A sum of squares for a Heisenberg magnet on an infinite decorated chain of three sites per cell

Site i has spin sᵢ and spin vector Sᵢ (ħ = 1). H is the sum of h over all shifts of the site numbers by multiples of 3. Enclose the ground-state energy per cell, e₀, for
  h = 3S₁·S₂ + 3S₁·S₃ + 3S₁·S₅ + 3S₂·S₄ + 3S₂·S₅ + 2S₂·S₆, with all spins 1/2

The aim is to write the energy as a constant plus squares A†A, whose means cannot be negative. Write [i j] for 4Sᵢ·Sⱼ. For spins ½, [i j]² = 3 − 2[i j] and [i j][j k] + [j k][i j] = 2[i k]. H is unchanged by shifts. Average the ground state over them, and write ≃ between operators that then have equal means. Let K = 4h = 3[1 2] + 3[1 3] + 3[1 5] + 3[2 4] + 3[2 5] + 2[2 6], and take
  A₁ = 7 + 3[2 4] + 2[2 6] + 3[4 6] − [5 8]
    A₁² = 118 + 36[2 4] + 38[2 6] + 36[4 6] − 16[5 8] − 6[2 4][5 8] − 4[2 6][5 8] − 6[4 6][5 8] ≃ 118 + 36[2 4] + 38[2 6] + 36[1 3] − 16[2 5] − 6[2 4][5 8] − 4[2 6][5 8] − 6[1 3][2 5]
  A₂ = [2 3] + [3 5]
    A₂² = 6 − 2[2 3] + 2[2 5] − 2[3 5]
  A₃ = 7 + [2 4] + 2[4 5] + [4 6] + 2[4 8] + [5 8]
    A₃² = 82 + 12[2 4] + 24[4 5] + 12[4 6] + 24[4 8] + 20[5 8] + 4[2 5] + 2[2 6] + 4[2 8] + 2[2 4][5 8] + 4[5 6] + 4[6 8] + 2[4 6][5 8] ≃ 82 + 12[2 4] + 24[1 2] + 12[1 3] + 24[1 5] + 24[2 5] + 2[2 6] + 4[2 8] + 2[2 4][5 8] + 4[2 3] + 4[3 5] + 2[1 3][2 5]
  A₄ = 2 + [2 6] + [5 8]
    A₄² = 10 + 2[2 6] + 2[5 8] + 2[2 6][5 8] ≃ 10 + 2[2 6] + 2[2 5] + 2[2 6][5 8]
Let W = A₁² + 6A₂² + 3A₃² + 2A₄², and compare it with the energy term by term:
operator | coefficient in W | in 24K
[1 2] | 3·24 = 72 | 72
[1 3] | 36 + 3·12 = 72 | 72
[1 5] | 3·24 = 72 | 72
[2 4] | 36 + 3·12 = 72 | 72
[2 5] | −16 + 6·2 + 3·24 + 2·2 = 72 | 72
[2 6] | 38 + 3·2 + 2·2 = 48 | 48
[2 4][5 8] | −6 + 3·2 = 0 | 0
[2 6][5 8] | −4 + 2·2 = 0 | 0
[1 3][2 5] | −6 + 3·2 = 0 | 0
[2 3] | 6·(−2) + 3·4 = 0 | 0
[3 5] | 6·(−2) + 3·4 = 0 | 0
[2 8] | 3·4 = 12 | 0
1 | 118 + 6·6 + 3·82 + 2·10 = 420 | 0
So 24K ≃ W − 420 − 12[2 8]. As ⟨W⟩ ≥ 0 and each bracket is −3 or 1, 4e₀ ≥ (−420 − 12)/24 = −18.

For an upper bound, take the state, repeated every six sites, with
  S₂ + S₄ (spin 1) and S₅ + S₆ (spin 1) coupled to spin 0, with scalar product −2
  the singlet S₁·S₃ = −3/4
In a group of sites at its largest spin p, Sᵢ acts as sᵢ/p times the group's spin, and an inner bond gives sᵢsⱼ. A bond between separate factors of the state gives ⟨Sᵢᶻ⟩⟨Sⱼᶻ⟩. Two cells give e₀ ≤ [3·(−3/4) + 3·(1/4) + 3·(−1/2) + 2·(−1/2) + 3·(−1/2) + 3·(−1/2)]/2 = −7/2 = −3.5.

Hence −4.5 ≤ e₀ ≤ −3.5, a gap of 29% of the trial energy's depth below the spectrum's mean (at 0). A ring of 12 sites gives −3.926 (uncertified).